Two qubits with ZZ coupling, and one mode with anisotropic coupling

With Pauli matrices X, Y, Z and an untruncated oscillator a, in units of a's quantum,
H = 0.5(Z₁ + Z₂) − 0.5Z₁Z₂ + a†a + [(0.8X₂ + 0.4iY₂)a† + h.c.].
Bound the ground energy E from below, by sums of squares and by constraints on the ground state's moments.

Bounds are rounded outwards (lower ones down, upper ones up). Gaps and percentages come from the printed numbers, unless stated otherwise.

H is real and commutes with Z₁ and Z₂(−1)^(a†a). A Ritz state with up to 8 quanta gives E ≤ −1.9435824, which is S ≈ 0.444 below the uncoupled level at −1.500. Dropping the square A†A with A = 0.8X₂ + 0.4iY₂ + a leaves −0.8 + 0.5Z₁ + 1.14Z₂ − 0.5Z₁Z₂, so E ≥ −2.9400, a gap of 2.2 S.

Any other squares A†A may be dropped too, if what remains acts on the qubits alone. Letting A combine a, a† and qubit operators of the same symmetry gives −2.0486, closing 89% of that gap. Further terms in A, the best pair first, with the runners-up in brackets:
Z₁Z₂a and Z₁Z₂a†: −1.9476, 99.6% closed (in their place, the pair with Z₂a would reach about −1.9476 and that with Z₁a −2.0486).

Pruned and rounded, such a certificate is H = R + Σ Qᵢⱼvᵢ†vⱼ, with Q positive semidefinite and given by its lower triangle:
v = (X₂, iY₂, iZ₁Y₂, a, a†, Z₁Z₂a, Z₁Z₂a†),
Q = [0.63; −0.24, 0.51; 0.34, 0.22, 0.62; 0.17, 0.26, 0.22, 0.47; 0.2, −0.14, 0.07, −0.02, 0.08; 0.05, 0.14, 0.36, −0.08, 0.02, 0.37; 0.2, −0.14, 0.07, −0.02, 0.08, 0.02, 0.08].
Expanding reproduces H's terms with oscillators, here up to adjoints:
X₂a: 0.17 + 0.2 + 0.36 + 0.07 = 0.8
iY₂a: −0.26 − 0.14 = −0.4
a†a: 0.47 + 0.08 + 0.37 + 0.08 = 1
Z₁X₂a: 0.14 − 0.14 = 0
iZ₁Y₂a: −0.05 + 0.2 − 0.22 + 0.07 = 0
a²: −0.02 + 0.02 = 0
Z₁Z₂a²: −0.02 + 0.02 = 0
Z₁Z₂a†a: −2·0.08 + 2·0.08 = 0
What remains is R = −1.92 + 0.06Z₁ + 0.02Z₂ + 0.02Z₁Z₂, whose lowest eigenvalue gives E ≥ −1.98. This short version closes 96% of the first gap.

Allowing every A that is linear in the oscillator is the same as minimizing ⟨H⟩ over moments of degree 2 with all ⟨A†A⟩ ≥ 0, and gives −1.9476. An eigenstate also has ⟨[H, O]⟩ = 0, which that optimum violates. Of the most violated cases, these four gain most, with shares from unrounded bounds:
[H, Z₁X₂a] = −0.8Z₁ + 0.4Z₁Z₂ − iY₂a − Z₁X₂a + iZ₁Y₂a − 0.8(Z₁Z₂a² − Z₁Z₂a†a) has the mean −0.042. Imposed alone, it closes 14% of what is left.
[H, X₂a] = −0.8 + 0.4Z₂ − X₂a + iY₂a − iZ₁Y₂a − 0.8(Z₂a² − Z₂a†a) has the mean 0.042. Imposed alone, it closes 14% of what is left.
[H, iY₂a] = 0.4 − 0.8Z₂ + X₂a − iY₂a − Z₁X₂a − 1.6(Z₂a² + Z₂a†a) has the mean 0.042. Imposed alone, it closes 5.7% of what is left.
[H, iZ₁Y₂a] = 0.4Z₁ − 0.8Z₁Z₂ − X₂a + Z₁X₂a − iZ₁Y₂a − 1.6(Z₁Z₂a² + Z₁Z₂a†a) has the mean −0.042. Imposed alone, it closes 5.7% of what is left.
A ground state has ⟨O†[H, O]⟩ ≥ 0 as well, since O cannot lower its energy. One case limits the fourth moment:
O = a²: ⟨1.6X₂a†²a + 0.8iY₂a†²a + 2a†²a²⟩ ≤ 0.

In the table O runs over the products whose commutator fits the degree, and ⟨Oᵢ†[H, Oⱼ]⟩ is a positive matrix.
constraints | moments | lower bound | gap/S | time
degree 2: squares | 15 | −1.9476 | 0.0090 | 10 ms
and [H, O] | 15 | −1.9454 | 0.0041 | 20 ms
and O†[H, O] | 15 | −1.9454 | 0.0041 | 40 ms
degree 4: squares alone | 35 | −1.9476 | 0.0090 | 30 ms
and O†[H, O] for O = a² | 35 | −1.943617 | 7.8e-5 | 20 ms
and [H, O] | 35 | −1.943601 | 4.2e-5 | 20 ms
and O†[H, O] | 35 | −1.9435839* | 3.4e-6 | 60 ms
*Proved, but the solver was too inaccurate to tell whether these constraints give more.
Squares of degree 4 alone gain nothing, as their quartic terms cannot cancel. The solver's residuals are bounded with the ground state's ‖aᵏψ‖ ≤ 1.2ᵏ, which follows from taking those powers for O. Maximizing ⟨H⟩ under the last row's constraints gives E ≤ −1.9435810 with no trial state.

With ⟨H⟩ held below the Ritz bound, the sixth row encloses these moments of the equal mixture of ground states:
moment | first row's optimum (uncertified) | proved
⟨Z₁⟩ | −1.000 | [−1.0000, −0.9999]
⟨Z₂⟩ | −0.752 | [−0.7592, −0.7590]
⟨Z₁Z₂⟩ | 0.752 | [0.7590, 0.7592]
⟨X₂a⟩ | −0.408 | [−0.3891, −0.3890]
⟨iY₂a⟩ | 0.266 | [0.2703, 0.2704]
⟨a²⟩ | 0.220 | [0.2030, 0.2032]
⟨a†a⟩ | 0.170 | [0.1542, 0.1543]